Raising a lower bound with cutting planes, one fixed square at a time: 5 electrons in 5 orbitals of Ti(CO)₆⁺ with its Ti–C2, Ti–C4, Ti–C6, Ti–C8, Ti–C10 and Ti–C12 bonds stretched to 2.25 Å

Ti(CO)₆⁺, octahedral at the metal, with its Ti–C2, Ti–C4, Ti–C6, Ti–C8, Ti–C10 and Ti–C12 bonds stretched from 1.97 to 2.25 Å. Bond lengths in Å: C4–O5 1.15. We keep 5 electrons in 5 atom-centred combinations of ROHF/6-31G orbitals of the doublet, and freeze the other 100. They are 1 = py(C4), 2 = py(O5), 3 = sp(C4), 4 = dyz(Ti), 5 = s(Ti).

Let a_p and b_p remove an up and a down electron from orbital p, and E_pq = a_p†a_q + b_p†b_q. Then H = Σ h_pq E_pq + ½ Σ (pq|rs) (E_pq E_rs − δ_qr E_ps) is defined by these rounded integrals, with h_pq = h_qp and (pq|rs) = (qp|rs) = (rs|pq). Any others are set to zero. That can drop small repulsion integrals, apart from their mean field, which we add to h. With that and the rounding, this H is only a model of the active space. Energies are in millihartree.
h11 = −2260, h22 = −2197, h33 = −2510, h44 = −1398, h55 = −866, h12 = −165, h14 = 34, h24 = −7, h35 = −212
(11|11) = 647, (11|22) = 379, (11|33) = 579, (11|44) = 225, (11|55) = 207, (22|22) = 846, (22|33) = 308, (22|44) = 151, (22|55) = 150, (33|33) = 671, (33|44) = 274, (33|55) = 233, (44|44) = 536, (44|55) = 284, (55|55) = 238
(12|12) = 5, (13|13) = 92, (14|14) = 2, (15|15) = 3, (34|34) = 3, (35|35) = 7, (45|45) = 8
(11|12) = −2, (11|14) = 7, (11|35) = 11, (22|12) = −14, (22|14) = 5, (22|24) = −6, (22|35) = 12, (33|12) = −10, (33|14) = 2, (33|35) = 14, (44|12) = −3, (44|14) = 11, (44|24) = −4, (44|35) = 5, (55|12) = −2, (55|35) = 2
(13|15) = 6, (13|23) = −7, (13|34) = −5, (13|45) = −6, (14|35) = −2, (15|34) = −2, (15|45) = −2, (34|45) = 2

E₀ is the lowest energy of this finite-basis H for 5 electrons with total spin 1/2. ⟨H⟩ is linear in the moments γ_pq = ⟨E_pq⟩ and Γ(pq|rs) = ⟨E_pq E_rs⟩ − δ_qr γ_ps, the spin-free one- and two-electron reduced density matrices (RDMs). As H is real, we can take the state to be real, with γ_pq = γ_qp and Γ(pq|rs) = Γ(rs|pq) = Γ(qp|sr). Minimizing ⟨H⟩ over all values of the moments that meet a chosen set of necessary conditions is a semidefinite program, and gives a lower bound (the variational 2-RDM method, or bootstrap).

Our operators are the excitations E_pq, the triplet excitations M_pq = √6 b_p†a_q, the singlet pairs S_pq = b_q a_p + b_p a_q, the triplet pairs T_pq = √6 a_q a_p, the hole pairs S† and T†, and c_p = √2 a_p and c†. The square roots only clear fractions. Averaging a state over all directions of its spin leaves γ and Γ unchanged, so we always do so, for trial states too. Then γ and Γ determine the averages of our operators' products, through ⟨a_p†a_q⟩ = γ_pq/2, ⟨a_p†b_r†b_s a_q⟩ = [2Γ(pq|rs) + Γ(ps|rq)]/6 and ⟨a_p†a_r†a_s a_q⟩ = [Γ(pq|rs) − Γ(ps|rq)]/6, and the same with a and b exchanged.

The N-representability conditions that we impose are:
- Sum rules, two for the number of electrons and one for the total spin: Σ γ_pp = 5, Σ_r Γ(pq|rr) = 4γ_pq and Σ Γ(pq|qp) = −4.
- The square O†O has ⟨O†O⟩ ≥ 0 for every real combination O of the operators in a chosen basis, so that their moment matrix ⟨A†B⟩ is positive semidefinite. It has a block for each type of operator, and the constant 1 counts as type E. Complete blocks give the P (S, T), Q (S†, T†) and G (E, M) conditions.

For a cubic operator O, the three-body terms cancel in the anticommutator {O†, O} = O†O + OO†, which we take as its square. So ⟨{O†, O}⟩ ≥ 0 is one more condition on the same moments (Erdahl). Cubic operators in the basis get blocks of their own, with entries ⟨{A†, B}⟩. The blocks Ec and Ma hold the products E_pq c_r (spin 1/2) and M_pq a_r (spin 3/2), and if complete they give the T2 condition. Sc and Ta hold S_pq c_r (spin 1/2) and T_pq a_r (spin 3/2), and give T1. Not all are independent, as S_pq c_r + S_qr c_p + S_rp c_q = 0.

This H is small enough to diagonalize, so we do that first. To make a trial state, we take the main kets of the exact lowest state, and optimize and round their amplitudes. This trial state, which we don't normalize, gives an upper bound. In its kets, pq creates the singlet pair a_p†b_q† + a_q†b_p†, pp creates a_p†b_p†, and a lone p creates a_p†.
ψ = 1000|22 33 4⟩ + 789|12 33 4⟩ + 281|11 33 4⟩ − 217|22 33 1⟩ + 189|22 35 4⟩ + 176|12 35 4⟩ + 151|11 33 2⟩ − 100|11 22 4⟩ + 68|11 35 4⟩ − 54|22 35 1⟩ + 46|33 44 2⟩ + 42|11 35 2⟩ + 29|12 55 4⟩ + 28|22 55 4⟩ − 22|14 33 2⟩ + 14|33 44 1⟩ + 13|11 55 4⟩ + 10|11 55 2⟩ − 10|22 55 1⟩ − 9|22 44 1⟩ + 8|13 25 4⟩ + 8|35 44 2⟩ − 5|14 35 2⟩ − 4|11 23 5⟩ + 3|12 45 3⟩ + 3|22 45 3⟩ + 3|35 44 1⟩
Its energy is U ≈ −7610.216, and its correlation energy, counted from the determinant of its most occupied natural orbitals, is 30. The orbitals hold 0.64, 1.39, 1.91, 0.97 and 0.08 electrons, each rounded separately. By the gap we mean U minus the lower bound, and by a gain or loss a rise or fall of the lower bound. We also use E₀ to judge our progress and decide when to stop.

We start with every linear and quadratic operator in the basis. The bound is then −7611.091.

Instead of enlarging the basis, we now add cutting planes: single conditions ⟨{O†, O}⟩ ≥ 0, in which O has up to 5 terms with fixed coefficients. The most violated cut on a few operators is the lowest eigenvector of their moment matrix at the minimizer. We also try 1 − θ times that matrix plus θ times the trial state's, which favours an O that nearly annihilates ψ. The eigenvectors are scaled and rounded to integers.

If the square averages to −v at the minimizer and to s in ψ, then moving the minimizer a fraction v/(v + s) of the way to ψ satisfies the cut. So its gain has the ceiling gap × v/(v + s). At each step we search the cubic operators for small sets that give a violated cut, and shortlist up to ten by cheap estimates that use ψ. We make their cuts for θ = 0, 0.5, 0.8 and 0.95, and discard any that the minimizer satisfies. We try the rest by solving again, and keep the best. Those that we show or work through are picked afterwards: the winner, and a random sample that favours cuts from the same set. Choices are made before rounding, and ties or very near ties are broken arbitrarily. Gains, losses and computed bounds follow from the rounded gaps, so a very small gain or loss shows as zero. Moments, matrix entries, weights and other diagnostics are each rounded from unrounded values, so they can disagree in the last digits, or show as zero when small. Numbers are computed in floating point unless they are called proved. Proved bounds are rounded outwards, and the windows between them come from the printed numbers, as do percentages. By the minimizer we mean the optimal moments, taken near their analytic centre if they aren't unique.

The dual solution is a certificate: it writes ⟨H⟩ as the bound plus nonnegative terms, such as weighted squares. A term's slack is its value in ψ, so the slacks add up to the gap and show where the bound, or ψ, falls short. In a tight certificate, an operator's square can therefore have a large weight only if the operator nearly annihilates ψ. A certificate's split into squares isn't unique, so squares that we quote in different places can come from different splits.

Step 1. The gap is 0.875. We try 16 cuts, and show 5.
Terms with most slack, taking at most one from each block: the square of S11 − 0.98 S12 + 0.5 S22 − 0.34 S35 + … with weight 24 has 0.17; the square of E11 + 0.92 E33 + 0.69 E22 − 3.22 + … with weight 190 has 0.13.
The minimizer has Γ(24|42) = −0.717 (−0.694 in ψ; coefficient 0 in ⟨H⟩). For A = S24c1, B = S11c4 and C = S22c4,
⟨{A†, A}⟩ = 4 − 2γ11 − 2γ22 − 2γ44 + Γ(11|22) + Γ(11|44) + 2Γ(22|44) + 2Γ(24|42) = 0.4434
⟨{A†, B}⟩ = 2γ12 − 2Γ(11|12) − 2Γ(12|44) − 2Γ(14|42) = 0.451, ⟨{B†, B}⟩ = 8 − 8γ11 − 4γ44 + 4Γ(11|11) + 4Γ(11|44) = 1.754
⟨{A†, C}⟩ = 2γ12 − 2Γ(12|22) + 2Γ(14|42) = −0.450, ⟨{B†, C}⟩ = 4Γ(12|12) = 0.915, ⟨{C†, C}⟩ = 8 − 8γ22 − 4γ44 + 4Γ(22|22) + 4Γ(22|44) = 1.75
In ψ, these entries are 0.493; 0.4457, 1.762; −0.4457, 0.925, 1.763.
θ | O | ⟨{O†, O}⟩ | in ψ | ceiling | gain
0 | 2A − B + C | −0.16 | 0.081 | 0.58 | 0.027
0.8 | 9A − 5B + 5C | −3.3 | 1.6 | 0.59 | 0.025
0.95 | 10 S11c3 − 10 S12c3 + 6 S22c3 − 5 S12c5 − 2 S55c3 | −1.4 | 1.0 | 0.51 | 0.151
0 | 14 T12a3 + 7 T12a5 + 3 T23a4 + T13a4 | −0.51 | 0.32 | 0.54 | 0.071
0.8 | 9 T12a5 + 7 T12a3 + 2 T23a4 | −0.18 | 0.061 | 0.65 | 0.047
We keep the square of 10 S11c3 − 10 S12c3 + 6 S22c3 − 5 S12c5 − 2 S55c3. To see why S12c3 and S22c3 go together, note that S12c3|12 33 4⟩ = S22c3|22 33 4⟩ and S12c3|14 33 2⟩ = −0.5 S22c3|22 33 4⟩. In ψ, |12 33 4⟩, |14 33 2⟩ and |22 33 4⟩ have amplitudes 789, −22 and 1000, so they cancel in S12c3 − 0.8 S22c3. Its square averages to 0.23 in ψ, against 2.2 for S12c3 alone.

Step 2. The gap is 0.724. We try 16 cuts, and show 6.
The minimizer has Γ(24|42) = −0.722 (−0.694 in ψ; coefficient 0 in ⟨H⟩). For A = S24c1, B = S11c4 and C = S22c4,
⟨{A†, A}⟩ = 4 − 2γ11 − 2γ22 − 2γ44 + Γ(11|22) + Γ(11|44) + 2Γ(22|44) + 2Γ(24|42) = 0.434
⟨{A†, B}⟩ = 2γ12 − 2Γ(11|12) − 2Γ(12|44) − 2Γ(14|42) = 0.442, ⟨{B†, B}⟩ = 8 − 8γ11 − 4γ44 + 4Γ(11|11) + 4Γ(11|44) = 1.748
⟨{A†, C}⟩ = 2γ12 − 2Γ(12|22) + 2Γ(14|42) = −0.4424, ⟨{B†, C}⟩ = 4Γ(12|12) = 0.914, ⟨{C†, C}⟩ = 8 − 8γ22 − 4γ44 + 4Γ(22|22) + 4Γ(22|44) = 1.747
In ψ, these entries are 0.493; 0.4457, 1.762; −0.4457, 0.925, 1.763.
θ | O | ⟨{O†, O}⟩ | in ψ | ceiling | gain
0 | 2A − B + C | −0.13 | 0.081 | 0.45 | 0.021
0.8 | 9A − 5B + 5C | −2.8 | 1.6 | 0.46 | 0.019
0 | 13 M12a4 + 13 M21a4 − 12 M11a4 − 3 M41a4 + 2 M42a4 | −6.6 | 3.6 | 0.47 | 0.031
0 | 2 S12c4 + 2 S14c2 + S11c4 − S22c4 | −0.13 | 0.081 | 0.45 | 0.021
0.5 | 8 T12a5 + 7 T12a3 + 2 T23a4 | −0.19 | 0.076 | 0.52 | 0.075
0.95 | 28 T12a3 + 4 T23a4 + 3 T13a4 | −0.92 | 0.66 | 0.42 | 0.029
We keep the square of 8 T12a5 + 7 T12a3 + 2 T23a4. Note that T12a3|22 33 1⟩ = T23a4|22 33 4⟩. These kets have amplitudes −217 and 1000 in ψ, so they cancel in T12a3 + 0.22 T23a4. Its square averages to 0.0042 in ψ, against 0.085 for T12a3 alone.

Step 3. The gap is 0.649. We try 18 cuts, and show 6.
Terms with most slack: the square of S11c3 − S12c3 + 0.6 S22c3 − 0.5 S12c5 + … with weight 15 has 0.14; the square of M35 − 0.62 M21 + 0.45 M12 − 0.39 M11 + … with weight 30 has 0.10; the square of E11 − 0.95 E35 + 0.88 E33 − 2.72 + … with weight 120 has 0.07.
The minimizer has γ11 = 0.6458 (0.6428 in ψ) and Γ(22|22) = 0.851 (0.855 in ψ). For A = S11c2, B = S22c1, C = S14c2 and D = S33c2,
⟨{A†, A}⟩ = 8 − 8γ11 − 4γ22 + 4Γ(11|11) + 4Γ(11|22) = 0.0696
⟨{A†, B}⟩ = 4γ12 − 4Γ(11|12) − 4Γ(12|22) = −0.0612, ⟨{B†, B}⟩ = 8 − 4γ11 − 8γ22 + 4Γ(11|22) + 4Γ(22|22) = 0.1119
⟨{A†, C}⟩ = −4γ14 + 4Γ(11|14) + 2Γ(14|22) = −0.0764, ⟨{B†, C}⟩ = 2γ24 − 2Γ(11|24) − 2Γ(12|41) − 2Γ(22|24) = 0.1874, ⟨{C†, C}⟩ = 4 − 2γ11 − 2γ22 − 2γ44 + Γ(11|22) + 2Γ(11|44) + 2Γ(14|41) + Γ(22|44) = 0.66
⟨{A†, D}⟩ = 4Γ(13|13) = −0.2984, ⟨{B†, D}⟩ = −4Γ(13|23) = −0.241, ⟨{C†, D}⟩ = 4Γ(13|43) = −0.01, ⟨{D†, D}⟩ = 8 − 4γ22 − 8γ33 + 4Γ(22|33) + 4Γ(33|33) = 5.12
In ψ, these entries are 0.0739; −0.05565, 0.1105; −0.077, 0.161, 0.58; −0.301, −0.242, −0.02, 5.13.
θ | O | ⟨{O†, O}⟩ | in ψ | ceiling | gain
0 | 18A + 17B − 3C + 2D | −4.8 | 1.6 | 0.49 | 0.114
0.5 | 10A + 9B − C + D | −1.3 | 0.34 | 0.51 | 0.135
0.5 | 13 M11a2 − 3 M11a4 + 2 M21a4 | −0.51 | 0.64 | 0.288 | 0.018
0 | 27 M11a2 − 7 M11a4 + 5 M21a4 − M41a4 | −4.1 | 2.6 | 0.40 | 0.033
0.8 | 31 M21a2 − 7 M41a2 + 5 M12a4 + M42a4 | −2.1 | 1.8 | 0.35 | 0.016
0.95 | 9 S24c1 − 5 S11c4 + 5 S22c4 | −1.8 | 1.6 | 0.34 | 0.006
We keep the square of 10 S11c2 + 9 S22c1 − S14c2 + S33c2.

Step 4. The gap is 0.514. We try 19 cuts, and show 5.
The minimizer has Γ(35|53) = 0.0799 (0.0787 in ψ; coefficient 7 in ⟨H⟩, counting every term with this moment) and Γ(33|55) = 0.0801 (0.0789 in ψ). For A = M33a5 and B = M43a4,
⟨{A†, A}⟩ = 3γ33 − 3Γ(33|33) − Γ(33|55) − 2Γ(35|53) = −0.00037
⟨{A†, B}⟩ = −2Γ(34|45) − Γ(35|44) = 0.04, ⟨{B†, B}⟩ = 3γ44 − Γ(33|44) − 2Γ(34|43) − 3Γ(44|44) = 2.89
In ψ, these entries are 0.00039; 0.01, 2.90.
θ | O | ⟨{O†, O}⟩ | in ψ | ceiling | gain
0 | A | −0.00037 | 0.00039 | 0.250 | 0.002
0.8 | 31 M11a2 − 7 M11a4 + 5 M21a4 − M41a4 | −3.4 | 1.5 | 0.36 | 0.020
0 | 11 S44c1 + 5 S14c2 − 4 S24c1 + 2 S11c4 | −1.2 | 0.73 | 0.32 | 0.011
0 | 34 S23c1 + 31 S25c1 − 27 S22c5 + 21 S22c3 + 9 S23c4 | −4.0 | 1.9 | 0.35 | 0.025
0.95 | 17 T13a5 − 9 T23a5 + 2 T34a5 − T12a4 | −0.28 | 0.012 | 0.49 | 0.020
We keep the square of 34 S23c1 + 31 S25c1 − 27 S22c5 + 21 S22c3 + 9 S23c4. Note that S23c1|12 33 4⟩ = −0.5 S22c3|22 33 4⟩. These kets have amplitudes 789 and 1000 in ψ, so they cancel in S23c1 + 0.39 S22c3. Its square averages to 0.10 in ψ, against 0.59 for S23c1 alone.

Step 5. The gap is 0.489. We try 24 cuts, and show 6.
Slack in each block or other part of the certificate, leaving out any that rounds to zero: E 0.151, M 0.112, S 0.012, S† 0.060, T 0.006, T† 0.021, cuts 0.127.
The minimizer has γ14 = −0.164 (−0.160 in ψ; coefficient 68 in ⟨H⟩) and γ55 = 0.0819 (0.0810 in ψ). For A = T13a5, B = T12a4 and C = T34a5,
⟨{A†, A}⟩ = 6 − 3γ11 − 3γ33 − 3γ55 + Γ(11|33) + Γ(11|55) − Γ(13|31) − Γ(15|51) + Γ(33|55) − Γ(35|53) = −0.00028
⟨{A†, B}⟩ = Γ(23|45) − Γ(25|43) = 0.0015, ⟨{B†, B}⟩ = 6 − 3γ11 − 3γ22 − 3γ44 + Γ(11|22) + Γ(11|44) − Γ(12|21) − Γ(14|41) + Γ(22|44) − Γ(24|42) = 0.009
⟨{A†, C}⟩ = 3γ14 + Γ(13|34) − Γ(14|33) − Γ(14|55) + Γ(15|54) = −0.0014, ⟨{B†, C}⟩ = −Γ(13|25) + Γ(15|23) = 0.002, ⟨{C†, C}⟩ = 6 − 3γ33 − 3γ44 − 3γ55 + Γ(33|44) + Γ(33|55) − Γ(34|43) − Γ(35|53) + Γ(44|55) − Γ(45|54) = 0.014
In ψ, these entries are 0.00014; 0.0004, 0.0115; −0.000995, 0.0018, 0.0115.
θ | O | ⟨{O†, O}⟩ | in ψ | ceiling | gain
0 | 6A − B + C | −0.026 | 0.0077 | 0.38 | 0.011
0.5 | 8A − B + C | −0.045 | 0.0060 | 0.43 | 0.015
0.8 | 10A − B + C | −0.067 | 0.0055 | 0.45 | 0.017
0.95 | 18A + 2C − B | −0.19 | 0.010 | 0.46 | 0.014
0 | 29 M11a2 − 7 M11a4 + 5 M21a4 − M41a4 | −2.6 | 1.8 | 0.289 | 0.007
0 | 5 T13a5 − 3 T23a5 + T34a5 | −0.029 | 0.0053 | 0.41 | 0.010
We keep the square of 10 T13a5 − T12a4 + T34a5. Since T34a5 takes an electron from the nearly empty s(Ti), and its adjoint puts an electron into the nearly full sp(C4), both nearly annihilate ψ, and its square averages to only 0.011 there.

Step 6. The gap is 0.472. We try 19 cuts, and show 5.
Terms with most slack: the square of S11c2 + 0.9 S22c1 − 0.1 S14c2 + 0.1 S33c2 with weight 22 has 0.07; the square of E11 − 0.96 E35 + 0.89 E33 − 2.71 + … with weight 136 has 0.07; the square of M35 − 0.85 M21 + 0.69 M22 + 0.43 M55 + … with weight 33 has 0.07.
The minimizer has Γ(24|42) = −0.711 (−0.694 in ψ; coefficient 0 in ⟨H⟩). For A = S24c1, B = S11c4 and C = S22c4,
⟨{A†, A}⟩ = 4 − 2γ11 − 2γ22 − 2γ44 + Γ(11|22) + Γ(11|44) + 2Γ(22|44) + 2Γ(24|42) = 0.458
⟨{A†, B}⟩ = 2γ12 − 2Γ(11|12) − 2Γ(12|44) − 2Γ(14|42) = 0.445, ⟨{B†, B}⟩ = 8 − 8γ11 − 4γ44 + 4Γ(11|11) + 4Γ(11|44) = 1.758
⟨{A†, C}⟩ = 2γ12 − 2Γ(12|22) + 2Γ(14|42) = −0.4444, ⟨{B†, C}⟩ = 4Γ(12|12) = 0.923, ⟨{C†, C}⟩ = 8 − 8γ22 − 4γ44 + 4Γ(22|22) + 4Γ(22|44) = 1.758
In ψ, these entries are 0.493; 0.4457, 1.762; −0.4457, 0.925, 1.763.
θ | O | ⟨{O†, O}⟩ | in ψ | ceiling | gain
0 | 11A − 6B + 6C | −1.9 | 2.3 | 0.214 | 0.002
0.5 | 9A − 5B + 5C | −1.2 | 1.6 | 0.202 | 0.002
0.5 | 27 M23a5 + 7 M32a5 + 6 M31a5 − 2 M32a3 − M33a4 | −0.77 | 0.24 | 0.36 | 0.017
0 | T13a5 − T23a5 | −0.0010 | 0.00017 | 0.40 | 0.007
0 | 5 T23a5 − 4 T13a5 − T34a5 | −0.032 | 0.0065 | 0.39 | 0.006
We keep the square of 27 M23a5 + 7 M32a5 + 6 M31a5 − 2 M32a3 − M33a4. Since M23a5 takes an electron from the nearly empty s(Ti), and its adjoint puts an electron into the nearly full sp(C4), both nearly annihilate ψ, and its square averages to only 0.023 there.

Step 7. The gap is 0.455. We try 20 cuts, and show 6.
The minimizer has Γ(24|42) = −0.714 (−0.694 in ψ; coefficient 0 in ⟨H⟩). For A = S24c1, B = S11c4 and C = S22c4,
⟨{A†, A}⟩ = 4 − 2γ11 − 2γ22 − 2γ44 + Γ(11|22) + Γ(11|44) + 2Γ(22|44) + 2Γ(24|42) = 0.453
⟨{A†, B}⟩ = 2γ12 − 2Γ(11|12) − 2Γ(12|44) − 2Γ(14|42) = 0.4487, ⟨{B†, B}⟩ = 8 − 8γ11 − 4γ44 + 4Γ(11|11) + 4Γ(11|44) = 1.759
⟨{A†, C}⟩ = 2γ12 − 2Γ(12|22) + 2Γ(14|42) = −0.4483, ⟨{B†, C}⟩ = 4Γ(12|12) = 0.924, ⟨{C†, C}⟩ = 8 − 8γ22 − 4γ44 + 4Γ(22|22) + 4Γ(22|44) = 1.76
In ψ, these entries are 0.493; 0.4457, 1.762; −0.4457, 0.925, 1.763.
θ | O | ⟨{O†, O}⟩ | in ψ | ceiling | gain
0 | 2A − B + C | −0.11 | 0.081 | 0.262 | 0.006
0.5 | 9A − 5B + 5C | −2.3 | 1.6 | 0.268 | 0.006
0 | 28 M11a2 − 7 M11a4 + 5 M21a4 − M41a4 | −2.8 | 2.1 | 0.260 | 0.010
0.95 | 17 M12a4 + 17 M21a4 − 15 M11a4 − 4 M41a4 + 2 M42a4 | −8.1 | 5.3 | 0.275 | 0.008
0.5 | 11 S44c1 + 4 S14c2 − 3 S24c1 + 2 S11c4 | −1.1 | 0.55 | 0.30 | 0.019
0.5 | 5 T23a5 − 4 T13a5 − T34a5 | −0.036 | 0.0065 | 0.39 | 0.006
We keep the square of 11 S44c1 + 4 S14c2 − 3 S24c1 + 2 S11c4.

Step 8. The gap is 0.436. We try 17 cuts, and show 6.
For A = S44c1, B = S44c2 and C = S14c2,
⟨{A†, A}⟩ = 8 − 4γ11 − 8γ44 + 4Γ(11|44) + 4Γ(44|44) = 0.0812
⟨{A†, B}⟩ = −4γ12 + 4Γ(12|44) = −0.0567, ⟨{B†, B}⟩ = 8 − 4γ22 − 8γ44 + 4Γ(22|44) + 4Γ(44|44) = 0.0440
⟨{A†, C}⟩ = 2γ24 + 2Γ(12|41) − 2Γ(24|44) = −0.1666, ⟨{B†, C}⟩ = −4γ14 + 2Γ(14|22) + 4Γ(14|44) = 0.073, ⟨{C†, C}⟩ = 4 − 2γ11 − 2γ22 − 2γ44 + Γ(11|22) + 2Γ(11|44) + 2Γ(14|41) + Γ(22|44) = 0.61
In ψ, these entries are 0.08035; −0.05565, 0.04401; −0.1607, 0.0746, 0.58.
θ | O | ⟨{O†, O}⟩ | in ψ | ceiling | gain
0 | 7A + 7B + C | −0.12 | 0.015 | 0.39 | 0.004
0.95 | 20A + 20B + 3C | −1.0 | 0.11 | 0.39 | 0.004
0.95 | 40 E54c5 + 39 E34c3 + 19 E33c4 + 4 E35c4 + 4 E53c4 | −4.0 | 2.1 | 0.286 | 0.002
0 | 40 M21a2 − 7 M21a4 + 6 M11a4 + M31a3 − M42a4 | −1.9 | 2.3 | 0.197 | 0.008
0.95 | 40 M21a2 − 6 M21a4 + 5 M11a4 − M42a4 | −1.1 | 2.2 | 0.145 | 0.004
0 | 17 S24c1 − 8 S11c4 + 8 S22c4 − 2 S14c2 | −1.8 | 4.9 | 0.117 | 0.001
We keep the square of 40 M21a2 − 7 M21a4 + 6 M11a4 + M31a3 − M42a4.

Step 9. The gap is 0.428. We try 18 cuts, and show 6.
For A = S44c1, B = S44c2 and C = S14c2,
⟨{A†, A}⟩ = 8 − 4γ11 − 8γ44 + 4Γ(11|44) + 4Γ(44|44) = 0.0813
⟨{A†, B}⟩ = −4γ12 + 4Γ(12|44) = −0.055536, ⟨{B†, B}⟩ = 8 − 4γ22 − 8γ44 + 4Γ(22|44) + 4Γ(44|44) = 0.04271
⟨{A†, C}⟩ = 2γ24 + 2Γ(12|41) − 2Γ(24|44) = −0.1660, ⟨{B†, C}⟩ = −4γ14 + 2Γ(14|22) + 4Γ(14|44) = 0.07176, ⟨{C†, C}⟩ = 4 − 2γ11 − 2γ22 − 2γ44 + Γ(11|22) + 2Γ(11|44) + 2Γ(14|41) + Γ(22|44) = 0.6032
In ψ, these entries are 0.08035; −0.05565, 0.04401; −0.1607, 0.0746, 0.5803.
θ | O | ⟨{O†, O}⟩ | in ψ | ceiling | gain
0 | 6A + 6B + C | −0.062 | 0.017 | 0.34 | 0.002
0.5 | 13A + 13B + 2C | −0.30 | 0.051 | 0.37 | 0.002
0.95 | 20A + 20B + 3C | −0.70 | 0.11 | 0.37 | 0.002
0.5 | 34 M12a5 − 31 M12a3 − 26 M22a3 − 20 M22a5 + 8 M42a5 | −1.9 | 1.2 | 0.262 | 0.005
0 | 40 S11c3 − 15 S12c3 + 10 S11c5 + 10 S14c3 + 2 S14c5 | −2.3 | 2.8 | 0.193 | 0.004
0 | 40 S11c3 − 15 S12c3 − 12 S44c3 + 10 S11c5 + 9 S14c3 | −2.0 | 3.2 | 0.165 | 0.003
We keep the square of 34 M12a5 − 31 M12a3 − 26 M22a3 − 20 M22a5 + 8 M42a5. Note that M22a3|12 33 4⟩ = −M12a3|22 33 4⟩. These kets have amplitudes 789 and 1000 in ψ, so they cancel in M22a3 + 0.79 M12a3. Its square averages to 0.13 in ψ, against 1.6 for M22a3 alone.

Step 10. The gap is 0.423. We try 13 cuts, and show 6.
The minimizer has Γ(14|41) = −0.261 (−0.279 in ψ; coefficient 2 in ⟨H⟩). For A = M11a2, B = M21a2, C = M22a4, D = M32a3 and F = M42a4,
⟨{A†, A}⟩ = 3γ11 − 3Γ(11|11) − Γ(11|22) − 2Γ(12|21) = 0.062794
⟨{A†, B}⟩ = 3γ12 − 3Γ(11|12) − 3Γ(12|22) = −0.041368, ⟨{B†, B}⟩ = 3γ22 − Γ(11|22) − 2Γ(12|21) − 3Γ(22|22) = 0.03478
⟨{A†, C}⟩ = Γ(11|24) + 2Γ(12|41) = −0.2374, ⟨{B†, C}⟩ = 2Γ(12|24) + Γ(14|22) = 0.1009, ⟨{C†, C}⟩ = 3γ22 − 3Γ(22|22) − Γ(22|44) − 2Γ(24|42) = 1.693
⟨{A†, D}⟩ = Γ(11|33) + 2Γ(13|31) = −0.0074, ⟨{B†, D}⟩ = Γ(12|33) + 2Γ(13|32) = −0.0032, ⟨{C†, D}⟩ = −2Γ(23|34) − Γ(24|33) = −0.001, ⟨{D†, D}⟩ = 3γ33 − Γ(22|33) − 2Γ(23|32) − 3Γ(33|33) = 0.229
⟨{A†, F}⟩ = Γ(11|44) + 2Γ(14|41) = 0.0824, ⟨{B†, F}⟩ = Γ(12|44) + 2Γ(14|42) = 0.0237, ⟨{C†, F}⟩ = 3γ24 − 3Γ(22|24) − 3Γ(24|44) = 0.111, ⟨{D†, F}⟩ = −Γ(33|44) − 2Γ(34|43) = −0.007, ⟨{F†, F}⟩ = 3γ44 − Γ(22|44) − 2Γ(24|42) − 3Γ(44|44) = 2.984
In ψ, these entries are 0.06176; −0.04174, 0.03432; −0.2347, 0.1078, 1.661; −0.0061, −0.0024, 0, 0.230; 0.0444, 0.0193, 0.110, −0.004, 2.95.
θ | O | ⟨{O†, O}⟩ | in ψ | ceiling | gain
0 | 24A + 23B + 2C + D − F | −0.61 | 1.0 | 0.160 | 0.004
0.5 | 40A + 39B + 3C + 2D − F | −0.70 | 1.5 | 0.135 | 0.001
0.8 | 37A + 37B + 3C + D − F | −0.83 | 1.2 | 0.173 | 0.002
0 | 29 E54c5 + 27 E34c3 + 13 E33c4 + 3 E35c4 + 3 E53c4 | −3.2 | 1.0 | 0.32 | 0.007
0.5 | 35 T12a5 + 21 T12a3 + 6 T23a4 + T13a4 + T24a5 | −0.35 | 0.48 | 0.178 | 0.005
0 | 40 T12a5 + 22 T12a3 + 7 T23a4 + T24a5 | −0.36 | 0.78 | 0.134 | 0.003
We keep the square of 29 E54c5 + 27 E34c3 + 13 E33c4 + 3 E35c4 + 3 E53c4. Note that E34c3|12 33 4⟩ = −0.5 E33c4|12 33 4⟩. So this ket of ψ is annihilated by E34c3 + 0.5 E33c4. Its square averages to 0.12 in ψ, against 2.0 for E34c3 alone.

Step 11. The gap is 0.416. We try 20 cuts, and show 5.
The minimizer has γ24 = 0.0617 (0.0650 in ψ; coefficient −14 in ⟨H⟩). For A = S44c1, B = S44c2 and C = S14c2,
⟨{A†, A}⟩ = 8 − 4γ11 − 8γ44 + 4Γ(11|44) + 4Γ(44|44) = 0.08117
⟨{A†, B}⟩ = −4γ12 + 4Γ(12|44) = −0.05617, ⟨{B†, B}⟩ = 8 − 4γ22 − 8γ44 + 4Γ(22|44) + 4Γ(44|44) = 0.04356
⟨{A†, C}⟩ = 2γ24 + 2Γ(12|41) − 2Γ(24|44) = −0.1676, ⟨{B†, C}⟩ = −4γ14 + 2Γ(14|22) + 4Γ(14|44) = 0.0729, ⟨{C†, C}⟩ = 4 − 2γ11 − 2γ22 − 2γ44 + Γ(11|22) + 2Γ(11|44) + 2Γ(14|41) + Γ(22|44) = 0.618
In ψ, these entries are 0.08035; −0.05565, 0.04401; −0.1607, 0.0746, 0.580.
θ | O | ⟨{O†, O}⟩ | in ψ | ceiling | gain
0 | 6A + 6B + C | −0.072 | 0.017 | 0.34 | 0.004
0.5 | 7A + 7B + C | −0.10 | 0.015 | 0.36 | 0.005
0.95 | 20A + 20B + 3C | −0.85 | 0.11 | 0.37 | 0.005
0.95 | 40 S11c3 − 17 S44c3 − 15 S12c3 + 10 S11c5 + 10 S14c3 | −0.61 | 2.4 | 0.084 | 0.001
0.95 | 3 S24c1 − S11c4 − S14c2 + S22c4 | −0.064 | 0.14 | 0.131 | 0.001
We keep the square of 20 S44c1 + 20 S44c2 + 3 S14c2.

Steps 12 to 19, showing only what we keep:
step | gap | θ | O | ⟨{O†, O}⟩ | in ψ | ceiling | gain
12 | 0.411 | 0 | 19 S11c2 + 18 S22c1 − 3 S24c1 + 2 S33c2 | −0.58 | 0.84 | 0.168 | 0.008
13 | 0.403 | 0.5 | 8 S44c1 + 8 S44c2 + 3 S14c2 − 2 S24c1 | −0.18 | 0.10 | 0.259 | 0.007
14 | 0.396 | 0.5 | 37 T12a3 + 28 T12a5 + 8 T23a4 + 2 T13a4 | −0.54 | 0.82 | 0.157 | 0.004
15 | 0.392 | 0.95 | 29 M51a5 + 28 M31a3 | −0.42 | 0.27 | 0.239 | 0.004
16 | 0.388 | 0.5 | 19 S33c5 − 5 S44c3 − 4 S55c3 + 2 S11c5 − S14c5 | −0.31 | 0.13 | 0.273 | 0.011
17 | 0.377 | 0 | 39 S44c1 − 22 S24c1 + 16 S44c2 − 13 S12c4 + 4 S11c4 | −1.4 | 3.5 | 0.108 | 0.002
18 | 0.375 | 0 | 30 S11c2 + 24 S22c1 − 6 S44c2 + 3 S33c2 + S12c4 | −0.65 | 1.7 | 0.104 | 0.005
19 | 0.370 | 0 | 25 M11a2 + 24 M21a2 + 2 M22a4 + M32a3 − M42a4 | −0.48 | 1.0 | 0.120 | 0.002

With 19 cuts, the bound is −7610.584 and the gap is 0.368. We stop here, because our limited search finds no candidate that gains much, though a wider one might. These are the cuts' weights in the final certificate, and what each is now worth:
step | gain when added | weight now | loss if removed now
1 | 0.151 | 0 | 0.000
2 | 0.075 | 0 | 0.000
3 | 0.135 | 0 | 0.000
4 | 0.025 | 0.014 | 0.025
5 | 0.017 | 0.28 | 0.005
6 | 0.017 | 0.061 | 0.035
7 | 0.019 | 0 | 0.000
8 | 0.008 | 0.0079 | 0.007
9 | 0.005 | 0.0043 | 0.002
10 | 0.007 | 0.0056 | 0.018
11 | 0.005 | 0 | 0.000
12 | 0.008 | 0.014 | 0.001
13 | 0.007 | 0 | 0.000
14 | 0.004 | 0.014 | 0.007
15 | 0.004 | 0.012 | 0.004
16 | 0.011 | 0.064 | 0.013
17 | 0.002 | 0.0042 | 0.004
18 | 0.005 | 0.015 | 0.006
19 | 0.002 | 0.0087 | 0.002
Putting the cuts' terms into the basis instead (52 more operators), so that the solver can choose the coefficients, leaves a gap of 0.290.

For comparison, we can always take the most violated cut that we find, with θ = 0. To offset the factors √6, we divide the violations in blocks Ma and Ta by 1.5 before comparing them. That gives these cuts and gaps: 2 S24c1 − S11c4 + S22c4 → 0.848; 10 S11c2 + 9 S22c1 − 4 S14c2 + 3 S24c1 + S33c2 → 0.644; 8 S44c1 + 8 S44c2 + 3 S14c2 − 2 S24c1 → 0.604; 9 S11c2 + 8 S22c1 + 5 S44c1 + 4 S44c2 + S33c2 → 0.592; 29 E54c5 + 27 E34c3 + 13 E33c4 + 3 E35c4 + 3 E53c4 → 0.557; 10 S22c5 + 7 S12c3 + 7 S12c5 − 7 S22c3 − 6 S11c3 → 0.517; 5 S24c1 − 2 S11c4 + 2 S22c4 − S14c2 → 0.514; 18 S11c2 + 12 S22c1 − S11c4 + S33c1 + S33c2 → 0.488; 18 M11a2 − 6 M11a4 + 5 M21a4 + 2 M12a4 − M41a4 → 0.468; 31 S33c5 + 11 S22c5 − 8 S55c3 − 2 S22c3 − S44c5 → 0.447. After as many cuts, the search above had 0.416.

Completing every cubic block would leave a gap of 0.044.

The sum-of-squares certificate for the conditions that we chose, rounded to rational numbers and verified in exact arithmetic, proves E₀ ≥ −7610.585.

With the trial state, we have proved −7610.585 ≤ E₀ ≤ −7610.216, a window of 0.369, or 1.2% of ψ's correlation energy. Our earlier diagonalization gave E₀ ≈ −7610.229, so the lower bound is off by 0.356 and the upper by 0.013.